A sum of squares for a Heisenberg magnet on a graph of seven sites and seven bonds

Site i has spin sᵢ and spin vector Sᵢ (ħ = 1). Enclose the lowest eigenvalue E₀ of
  (a) H = 2S₁·S₂ + 2S₂·S₃ + 2S₂·S₄ + 5S₂·S₅ + 3S₂·S₆ + 2S₅·S₆ + 3S₆·S₇, with all spins 1/2
  (b) H = S₁·S₂ + S₂·S₃ + S₂·S₄ + S₂·S₅ + S₂·S₆ + S₅·S₆ + S₆·S₇, with all spins 1/2

Bounds are rounded outwards (lower ones down, upper ones up). Percentages come from the rounded numbers as printed.

(a) The aim is to write the energy as a constant plus squares A†A, whose means cannot be negative. Write [i j] for 4Sᵢ·Sⱼ. For spins ½, [i j]² = 3 − 2[i j] and [i j][j k] + [j k][i j] = 2[i k]. H is unchanged by the site permutations (1 3 4) and (1 3). Average the ground state over the group that these generate, and write ≃ between operators that then have equal means. Let K = 4H ≃ 6[1 2] + 5[2 5] + 3[2 6] + 2[5 6] + 3[6 7], and take
  A₁ = 3[4 5] + 4[4 6] + 3[4 7]
    A₁² = 102 − 18[4 5] + 24[5 6] + 18[5 7] − 32[4 6] + 24[6 7] − 18[4 7] ≃ 102 − 18[1 5] + 24[5 6] + 18[5 7] − 32[1 6] + 24[6 7] − 18[1 7]
  A₂ = 9 − 3[2 7] − 2[5 7] + 3[6 7]
    A₂² = 147 − 72[2 7] − 44[5 7] + 36[6 7] + 12[2 5] − 18[2 6] − 12[5 6]
  A₃ = 10 + [1 2] + [2 3] + [2 4] + 3[2 5] + 2[2 6] + [2 7]
    A₃² = 151 + 18[1 2] + 18[2 3] + 18[2 4] + 42[2 5] + 32[2 6] + 18[2 7] + 2[1 3] + 2[1 4] + 6[1 5] + 4[1 6] + 2[1 7] + 2[3 4] + 6[3 5] + 4[3 6] + 2[3 7] + 6[4 5] + 4[4 6] + 2[4 7] + 12[5 6] + 6[5 7] + 4[6 7] ≃ 151 + 54[1 2] + 42[2 5] + 32[2 6] + 18[2 7] + 6[1 3] + 18[1 5] + 12[1 6] + 6[1 7] + 12[5 6] + 6[5 7] + 4[6 7]
Let W = 3A₁² + 2A₂² + 8A₃², and compare it with the energy term by term:
operator | coefficient in W | in 72K
[1 2] | 8·54 = 432 | 432
[2 5] | 2·12 + 8·42 = 360 | 360
[2 6] | 2·(−18) + 8·32 = 220 | 216
[5 6] | 3·24 + 2·(−12) + 8·12 = 144 | 144
[6 7] | 3·24 + 2·36 + 8·4 = 176 | 216
[1 5] | 3·(−18) + 8·18 = 90 | 0
[5 7] | 3·18 + 2·(−44) + 8·6 = 14 | 0
[1 6] | 3·(−32) + 8·12 = 0 | 0
[1 7] | 3·(−18) + 8·6 = −6 | 0
[2 7] | 2·(−72) + 8·18 = 0 | 0
[1 3] | 8·6 = 48 | 0
1 | 3·102 + 2·147 + 8·151 = 1808 | 0
So 72K ≃ W − 1808 − 4[2 6] + 40[6 7] − 90[1 5] − 14[5 7] + 6[1 7] − 48[1 3]. As ⟨W⟩ ≥ 0 and each bracket is −3 or 1, 4E₀ ≥ (−1808 − 4 − 120 − 90 − 14 − 18 − 48)/72 = −1051/36 ≥ −29.1945.

For an upper bound, take the state with
  S₁ + S₃ + S₄ + S₅ (spin 2) and S₂ coupled to spin 3/2 up, with scalar product −3/2 and ⟨S₁ᶻ⟩ = ⟨S₃ᶻ⟩ = ⟨S₄ᶻ⟩ = ⟨S₅ᶻ⟩ = 9/20, ⟨S₂ᶻ⟩ = −3/10
  the singlet S₆·S₇ = −3/4
In a group of sites at its largest spin p, Sᵢ acts as sᵢ/p times the group's spin, and an inner bond gives sᵢsⱼ. The moments follow from a rule: if spins p and q are coupled to total spin S with Sᶻ = S, the first has the mean z component [S(S+1) + p(p+1) − q(q+1)]/(2S + 2). A bond between separate factors of the state gives ⟨Sᵢᶻ⟩⟨Sⱼᶻ⟩. This gives ⟨H⟩ = 2·(−3/8) + 2·(−3/8) + 2·(−3/8) + 5·(−3/8) + 3·(−3/4) = −51/8 = −6.375.

Hence −7.2987 ≤ E₀ ≤ −6.375, a gap of 14% of the trial energy's depth below the spectrum's mean (at 0). Numerically (uncertified) E₀ ≈ −6.8654, so the upper bound has 53% of the slack.

(b) Average as before. Let K = 4H ≃ 3[1 2] + [2 5] + [2 6] + [5 6] + [6 7], and take
  A₁ = 2[3 5] + [5 6] + 5[5 7] + [6 7]
    A₁² = 93 − 8[3 5] + 4[3 6] + 20[3 7] + 4[3 5][6 7] + 8[5 6] + 8[6 7] − 48[5 7] ≃ 93 − 8[1 5] + 4[1 6] + 20[1 7] + 4[1 5][6 7] + 8[5 6] + 8[6 7] − 48[5 7]
  A₂ = 10 − [1 5] − [1 6] + 2[5 6] + 3[6 7]
    A₂² = 145 − 26[1 5] − 26[1 6] + 34[5 6] + 42[6 7] − 6[1 5][6 7] − 6[1 7] + 12[5 7]
  A₃ = 6 + [1 2] + [2 3] + [2 4] + [2 5] + [2 6]
    A₃² = 51 + 10[1 2] + 10[2 3] + 10[2 4] + 10[2 5] + 10[2 6] + 2[1 3] + 2[1 4] + 2[1 5] + 2[1 6] + 2[3 4] + 2[3 5] + 2[3 6] + 2[4 5] + 2[4 6] + 2[5 6] ≃ 51 + 30[1 2] + 10[2 5] + 10[2 6] + 6[1 3] + 6[1 5] + 6[1 6] + 2[5 6]
Let W = A₁² + 4A₂² + 18A₃²:
operator | in W | in 180K
[1 2] | 18·30 = 540 | 540
[2 5] | 18·10 = 180 | 180
[2 6] | 18·10 = 180 | 180
[5 6] | 8 + 4·34 + 18·2 = 180 | 180
[6 7] | 8 + 4·42 = 176 | 180
[1 5] | −8 + 4·(−26) + 18·6 = −4 | 0
[1 6] | 4 + 4·(−26) + 18·6 = 8 | 0
[1 7] | 20 + 4·(−6) = −4 | 0
[1 5][6 7] | 4 + 4·(−6) = −20 | 0
[5 7] | −48 + 4·12 = 0 | 0
[1 3] | 18·6 = 108 | 0
1 | 93 + 4·145 + 18·51 = 1591 | 0
So 180K ≃ W − 1591 + 4[6 7] + 4[1 5] − 8[1 6] + 4[1 7] + 20[1 5][6 7] − 108[1 3]. Thus 4E₀ ≥ (−1591 − 12 − 12 − 8 − 12 − 60 − 108)/180 = −601/60 ≥ −10.0167.

For an upper bound, take the state with
  S₁ + S₃ + S₄ (spin 3/2) and S₂ coupled to spin 1 up, with scalar product −5/4 and ⟨S₁ᶻ⟩ = ⟨S₃ᶻ⟩ = ⟨S₄ᶻ⟩ = 5/12, ⟨S₂ᶻ⟩ = −1/4
  S₅ + S₇ (spin 1) and S₆ coupled to spin 1/2 up, with scalar product −1 and ⟨S₅ᶻ⟩ = ⟨S₇ᶻ⟩ = 1/3, ⟨S₆ᶻ⟩ = −1/6
This gives ⟨H⟩ = −5/12 − 5/12 − 5/12 + (−1/4)·(1/3) + (−1/4)·(−1/6) − 1/2 − 1/2 = −55/24 ≤ −2.2916.

Hence −2.5042 ≤ E₀ ≤ −2.2916, a gap of 9.3% of the trial energy's depth below the spectrum's mean (at 0). Numerically E₀ ≈ −2.3818, so the lower bound has 58% of the slack.